Moment hierarchy for the spin-1/2 Heisenberg model on a bond-depleted checkerboard lattice, J = (0.8, 0.8, 1)

Spins 1/2 sit on an infinite checkerboard lattice with 1/3 of its bonds removed. Its 2D cell has four sites (A, B1, B2, C), and B1(1,0) is B1 shifted by (1,0) cells. Each cell's eight bonds form three symmetry classes:
class 1, J₁ = 0.8: A–B1, A–B1(1,0), A–B2, A–B2(1,0) (making one-dimensional strands)
class 2, J₂ = 0.8: A–C, A–C(0,1) (making chains)
class 3, J₃ = 1: B1–B1(1,0), B2–B2(1,0) (making chains)
H = Σ J Sᵢ·Sⱼ counts each bond once, with ħ = 1. Bound the ground-state energy per site, e.

Bounds and proved ranges are rounded outwards (lower ends down, upper ends up), and a tiny safety margin can shift even round values. Gaps and percentages come from the printed numbers.

Let c₁, c₂, c₃ be the means of ⟨S·S⟩ over each class. Then e = 0.8 c₁ + 0.4 c₂ + 0.5 c₃. Adding angular momenta shows 2c₂ ≥ −1 on a two-arm star (A, C, C(0,1)), 2c₃ ≥ −1 on a two-arm star (B1, B1(1,0), B1(−1,0)) and 2c₁ + c₃ ≥ −3/4 on a triangle (A, B1, B1(1,0)). Multiplying by 0.2, 0.05 and 0.4 and summing gives e ≥ −0.5500.

Any state bounds e from above. These repeat a unit along the given cell vectors, perhaps with commuting or disjoint gates on top, so that interval arithmetic can evaluate them on the infinite lattice.
optimized unit | repeated by | e ≤
eight unentangled spins | (2,0) (1,−1) | −0.265 + 10⁻⁶
eight spins with 16 commuting gates exp(−iθSᶻSᶻ), one a bond, in local axes | (2,0) (1,−1) | −0.3869
one 16-site cluster | (4,0) (0,1) | −0.3831
one 16-site cluster joined by four 4-site gates | (4,0) (0,1) | −0.4113

The matrix ⟨P†Q⟩ over any list of operators is positive semidefinite in every state. A ground state averaged over symmetries keeps its energy, so entries can be equated under translations and 4 point operations, and many vanish or coincide by spin symmetries and time reversal. Optimizing over the remaining entries, or moments, is a semidefinite program, whose dual certificate is verified in interval arithmetic. Lists are centred on A, B1 and C, with 1 included, and reach is the sum of an operator's sites' distances from the centre, in bonds. For example, with A, B1, C as sites 0 to 2, the matrix's real part, summed over components, includes
P \ Q | S₀ | S₁ | S₂ | iS₀×S₁ | iS₀×S₂
S₀ | 3/4 | c₁ | c₂ | −c₁ | −c₂
S₁ | c₁ | 3/4 | ⟨S₁·S₂⟩ | c₁ | 0
S₂ | c₂ | ⟨S₁·S₂⟩ | 3/4 | 0 | c₂
iS₀×S₁ | −c₁ | c₁ | 0 | 3/8 − (1/2)c₁ | (1/2)⟨S₁·S₂⟩
iS₀×S₂ | −c₂ | 0 | c₂ | (1/2)⟨S₁·S₂⟩ | 3/8 − (1/2)c₂

rung | operators added (how many at each centre) | moments | e ≥ | relative gap to −0.4113 | uncertified c₁, c₂, c₃ | seconds
1 | Sᵢ to reach 1 (7+5+3) | 12 | −0.7951 | 93% | −0.30, −0.75, −0.51 | <0.1
2 | Sᵢ to reach 3 (35+30+27) | 97 | −0.7951 | 93% | −0.30, −0.75, −0.51 | <0.1
3 | Sᵢ·Sⱼ on bonds to reach 3 (18+18+12) | 154 | −0.5838 | 42% | −0.11, −0.58, −0.53 | <0.1
4 | Sᵢ×Sⱼ on bonds to reach 5 (44+40+34) | 529 | −0.4852 | 18% | −0.15, −0.42, −0.40 | 0.3
5 | rank-2 SᵢSⱼ on bonds to reach 3 (18+18+12) | 529 | −0.4852 | 18% | −0.15, −0.42, −0.40 | 0.4
6 | products of spins two steps apart to reach 2 (63+45+33) | 1165 | −0.4732 | 15% | −0.12, −0.43, −0.41 | 1
7 | three-spin products to reach 2 (60+24+4) | 1353 | −0.4604 | 12% | −0.11, −0.43, −0.41 | 2
8 | Sᵢ to reach 4 (59+60+55); Sᵢ·Sⱼ on bonds to reach 6 (52+44+42); Sᵢ×Sⱼ on bonds to reach 6 (52+44+42); rank-2 SᵢSⱼ on bonds to reach 6 (52+44+42); products of spins two steps apart to reach 3 (99+87+33); three-spin products to reach 4 (140+124+44) | 4449 | −0.4549 | 11% | −0.10, −0.43, −0.41 | 32
Rank 2 is the symmetric traceless part of the tensor product, and pairs two steps apart get all three products. Three-spin products live on connected triples, as Sᵢ(Sⱼ·Sₖ) and Sᵢ·(Sⱼ×Sₖ). The levels of a two-arm star require 2c₂ ≥ −1, but rungs 1, 2 and 3 have −1.50, −1.50 and −1.16. Rung 4 has −0.84.

Starting from rung 7's −0.4604, each group of operators is either dropped or extended by one shell, and the extensions' gains were used to choose rung 8:
operators | e ≥ if dropped | next reach (how many) | moments | e ≥ if extended
Sᵢ | −0.4725 | 4 (59+60+55) | 1913 | −0.4602
Sᵢ·Sⱼ on bonds | −0.4606 | 4 (22+24+16) | 1404 | −0.4604
Sᵢ×Sⱼ on bonds | −0.4776 | 6 (52+44+42) | 1499 | −0.4603
rank-2 SᵢSⱼ on bonds | −0.4604 | 4 (22+24+16) | 1404 | −0.4604
products of spins two steps apart | −0.4625 | 3 (99+87+33) | 1692 | −0.4596
three-spin products | −0.4732 | 3 (100+72+44) | 1593 | −0.4573
Dropping Sᵢ×Sⱼ on bonds costs most, 0.0172 or 35% of that rung's gap. Of the extensions that were run, that of three-spin products gains most, 0.0031 or 6.3% of that rung's gap. Adding Sᵢ·Sⱼ on bonds gained 0.2113 at first, but only 0.0002 of that is lost by dropping them now.

Rung 8 raises the −0.5500 worked out above to −0.4549, with a separate certificate that isn't printed. So −0.4549 ≤ e ≤ −0.4113, which is 0.1463 to 0.1899 below the unentangled state's −0.265. Diagonalizing 20 sites with periods (3,1) (2,−1) gives an uncertified −0.4200. Minimizing and maximizing a mean under rung 7 and e ≤ −0.4113 bounds it too.
symmetry-averaged mean | rung 8, uncertified | best trial state | proved range
c₁ | −0.098 | −0.077 | −0.220 to 0.005
c₂ | −0.430 | −0.394 | −0.462 to −0.259
c₃ | −0.409 | −0.384 | −0.462 to −0.207
S·S on A–A(1,0) (2 steps) | 0.090 | not run | ≥ −0.336
S·S on A–B1(−1,0) (2 steps) | 0.013 | not run | −0.170 to 0.232
S·S on A–C(1,0) (3 steps) | −0.104 | not run | ≥ −0.376
S·S on A–B1(0,−1) (3 steps) | −0.049 | not run | not run
S·S on A–B1(−1,−1) (4 steps) | −0.004 | not run | not run

At other values of J₁, rung 7 and a state with commuting gates, its repeating unit and angles chosen afresh for each row, give these bounds, beside the rung's uncertified means:
J₁ | e ≥ | e ≤ | relative gap | c₁ | c₂ | c₃ | S·S on A–A(1,0)
0.2 | −0.4191 | −0.3651 | 15% | −0.03 | −0.46 | −0.46 | 0.09
0.4 | −0.4282 | −0.3686 | 16% | −0.06 | −0.45 | −0.45 | 0.10
0.6 | −0.4419 | −0.3754 | 18% | −0.08 | −0.45 | −0.43 | 0.10
1 | −0.4840 | −0.4055 | 19% | −0.13 | −0.41 | −0.38 | 0.09
1.2 | −0.5122 | −0.4347 | 18% | −0.15 | −0.38 | −0.35 | 0.07
1.6 | −0.5876 | −0.5369 | 9.4% | −0.23 | −0.28 | −0.21 | 0.07